Onsager's bound for 57 ions in an anisotropic harmonic trap

57 classical point ions move in three dimensions, each of charge q = 1. A pair at distance r has the energy qq′/r, and the trap gives each particle (x² + y² + 4z²)/2. Enclose the lowest energy E₀.

Bounds are rounded outwards (lower ones down, upper ones up), and the balanced spring constants down. Gaps come from the printed bounds.

Onsager's idea is to smear each charge over a ball of radius a. By Newton's theorem that can only lower the repulsions, and it adds the self-energy 3q²/(5a). The result is a charged fluid, whose energy is convex in its density, so it can't lie below the fluid's equilibrium.

The fluid. A uniform ellipsoid with charge Q = 57 cancels the trap if its semi-axes have the product 3Q/6 = 57/2 and its depolarizing factors are 1/6, 1/6 and 2/3. The semi-axes X, Y, Z = 4.5967, 4.5967, 1.34883 balance spring constants of 0.99999, 0.99999, 3.99995, just below the true ones, which keeps the bound valid. Its energy is 0.9Q² R_F(X², Y², Z²) = 2924.1 × 0.2896854 ≈ 847.069, with Carlson's elliptic integral.

Smearing also raises a particle's trap energy by (3/5)qa². The two costs are least at a³ = (1/2)q, when the ball has the fluid's density, and then total 0.9q²/a. So a = 0.7937, and with the unrounded a each particle costs 1.13393. Subtracting 64.634 gives E₀ ≥ 782.43.

The best of 300 numerical descents gives 782.43 ≤ E₀ ≤ 783.49. Smearing adds 7.182 to each of its second moments Σqx², which the table compares with the fluid's.
axis | fluid's edge | farthest particle | fluid's moment | crystal's | smeared crystal's
x | 4.60 | 3.82 | 240.9 | 233.7 | 240.9
y | 4.60 | 3.88 | 240.9 | 233.7 | 240.9
z | 1.35 | 0.68 | 20.74 | 13.72 | 20.90

Overlapping balls account for 15.3% of the gap (uncertified, from unrounded values): 178 pairs within 1.59, the closest at 1.21. The rest is the smeared crystal's energy above the fluid's. Relative to the correlation energy, 63.58, by which the crystal undercuts the 847.069 of the fluid, the gap is 1.7%. Other shapes, each at its best size, do no better:
smearing | lower bound | gap
hollow spheres | 779.20 | 6.7%
Gaussian clouds | 780.24 | 5.1%

By the virial theorem the trap holds a third of E₀, so in any ground state its energy is between 260.81 and 261.17.